Is Seidl's plan optimal for three particles with a Gaussian repulsion?

On a continuous line, the unit cells from x = 0 to 13 have constant densities ρ = A 0.15, B 0.3, C 0.5, D 0.3, E 0.15, F 0.1, G 0.1, H 0.1, J 0.1, K 0.15, L 0.3, M 0.5, P 0.25. Pairs at distance d repel with w = exp(−d²/16). V is the least mean repulsion of any plan, a joint distribution of the 3 positions with density ρ.

Bounds on V are rounded outwards (lower ones down, upper ones up), and percentages come from the printed numbers. Numbers after “at least” are rounded down, and those after “within” up, as is the constant κ.

With ∫xρ = 19.75 and ∫x²ρ = 182.70, the mean d² of a pair is at most (182.70 − 390.06/3) ≈ 52.7, which would need a fixed centre of mass. As w is falling and convex in d², V ≥ 0.111.

The running totals of ρ are 0.15, 0.45, 0.95, 1.25, 1.4, 1.5, 1.6, 1.7, 1.8, 1.95, 2.25, 2.75, 3. Seidl's plan puts particles where they reach t, t + 1 and t + 2, for t uniform in (0, 1), moving linearly through
t | positions | repulsion, at the unrounded positions
0 | 0, 3.17, 10.17 | 0.583
0.15 | 1, 3.67, 10.67 | 0.691
0.25 | 1.33, 4, 11 | 0.691
0.4 | 1.83, 5, 11.3 | 0.622
0.45 | 2, 5.5, 11.4 | 0.583
0.5 | 2.1, 6, 11.5 | 0.541
0.6 | 2.3, 7, 11.7 | 0.507
0.7 | 2.5, 8, 11.9 | 0.541
0.75 | 2.6, 8.5, 12 | 0.583
0.8 | 2.7, 9, 12.2 | 0.615
0.95 | 3, 10, 12.8 | 0.662
1 | 3.17, 10.17, 13 | 0.655
Integrating over t gives V ≤ 0.610925. The plan would be optimal if w were convex in d, but w is concave below d ≈ 2.83. The tangent at d = 4.49 stays under w down to 0, and using it on that stretch makes w convex and gives V ≥ 0.572685. The two differ because neighbours come within 2.67.

A plan on cell centres becomes a continuous one, with the same distances, when all particles slide together across their cells. This one gives V ≤ 0.633:
probability | cells | d | repulsion, rounded
0.15 | ADL | 3, 10, 7 | 0.570 + 0.002 + 0.047 = 0.619
0.05 | BDL | 2, 9, 7 | 0.779 + 0.006 + 0.047 = 0.832
0.15 | BEM | 3, 10, 7 | 0.570 + 0.002 + 0.047 = 0.619
0.1 | BFM | 4, 10, 6 | 0.368 + 0.002 + 0.105 = 0.475
0.05 | CDL | 1, 8, 7 | 0.939 + 0.018 + 0.047 = 1.004
0.1 | CGM | 4, 9, 5 | 0.368 + 0.006 + 0.210 = 0.584
0.1 | CHM | 5, 9, 4 | 0.210 + 0.006 + 0.368 = 0.584
0.1 | CJP | 6, 10, 4 | 0.105 + 0.002 + 0.368 = 0.475
0.15 | CKP | 7, 10, 3 | 0.047 + 0.002 + 0.570 = 0.619
0.05 | DLM | 7, 8, 1 | 0.047 + 0.018 + 0.939 = 1.004

For a lower bound, take any plan and round each coordinate up or down at random, independently and without bias, to a mesh of spacing h. That adds a variance of h²/6 on average, so if w″ ≤ κ the repulsion rises by at most κh²/6 for each pair, or κh²/2 in all. Here w″ peaks at d² = 24, and κ = 0.0558 suffices. Whatever the plan, each cell's weight goes equally to its ends, giving node occupations m. So for any potential u on the nodes, the rounded plan costs at least the mesh bound, Σmu + min(repulsion − Σu), minimized over all their configurations. For h = 1, with an optimal u rounded:
x = 0, 1, 2, 3, 4, 5, 6, 7, 8, 9, 10, 11, 12, 13: m = 0.075, 0.225, 0.4, 0.4, 0.225, 0.125, 0.1, 0.1, 0.1, 0.125, 0.225, 0.4, 0.375, 0.125; u = 0, 0.203, 0.41, 0.499, 0.379, 0.236, 0.138, 0.084, 0.138, 0.255, 0.406, 0.346, 0.237, 0.024
Rounded down, Σmu is 0.9135 and the minimum is −0.3106, with particles at 3, 10 and 13.

Finer meshes, with upper bounds from sliding plans across cells of side h (the best of which stands for V in gap/V), give
h | nodes | mesh bound | κh²/2, rounded up | V ≥ | V ≤ | gap/V | time
1 | 14 | 0.602 | 0.028 | 0.574 | 0.633 | 9.7% | 0.03 s
1/2 | 27 | 0.6064 | 0.0070 | 0.5994 | 0.6149 | 2.5% | 0.02 s
1/4 | 53 | 0.6079 | 0.0018 | 0.6061 | 0.6101 | 0.66% | 0.05 s
1/8 | 105 | 0.60833 | 0.00044 | 0.60789 | 0.60891 | 0.17% | 0.2 s
1/16 | 209 | 0.608449 | 0.000109 | 0.608340 | 0.608578 | 0.039% | 1 s
1/32 | 417 | 0.608472 | 0.000028 | 0.608444 | 0.608504 | 0.0099% | 9 s

In the finest mesh plan, particles can coincide, and the centre of mass has variance 1.5, against 1.6 in Seidl's. A particle's mean distance to its nearest neighbour, by its cell, is (uncertified)
cell | A | B | C | D | E | F | G | H | J | K | L | M | P
Seidl's plan | 2.92 | 2.90 | 5.42 | 3.51 | 2.92 | 3.52 | 4.30 | 4.30 | 3.52 | 3.00 | 6.30 | 5.42 | 3.03
mesh plan | 3.22 | 3.52 | 5.05 | 3.03 | 3.22 | 3.80 | 4.46 | 4.30 | 3.62 | 3.12 | 6.21 | 5.33 | 3.23

The best of these bounds are 0.608444 ≤ V ≤ 0.608504, so Seidl's plan is too high by at least 0.39%. Changing the range in w = exp(−d²/s), and taking the better of the mesh h = 1/16 and the bounds from Seidl's plan:
s | V ≥ | V ≤ | Seidl's plan | which is
1 | 0.0002066 | 0.0002067 | 0.0002067 | optimal, as the tangent at d = 1.13 leaves w unchanged at all its distances
6.25 | 0.20238 | 0.20257 | 0.20257 | within 0.094%, but not proved optimal
42.25 | 1.2499 | 1.2501 | 1.2797 | too high by at least 2.3%
144 | 2.1585 | 2.1586 | 2.2115 | too high by at least 2.4%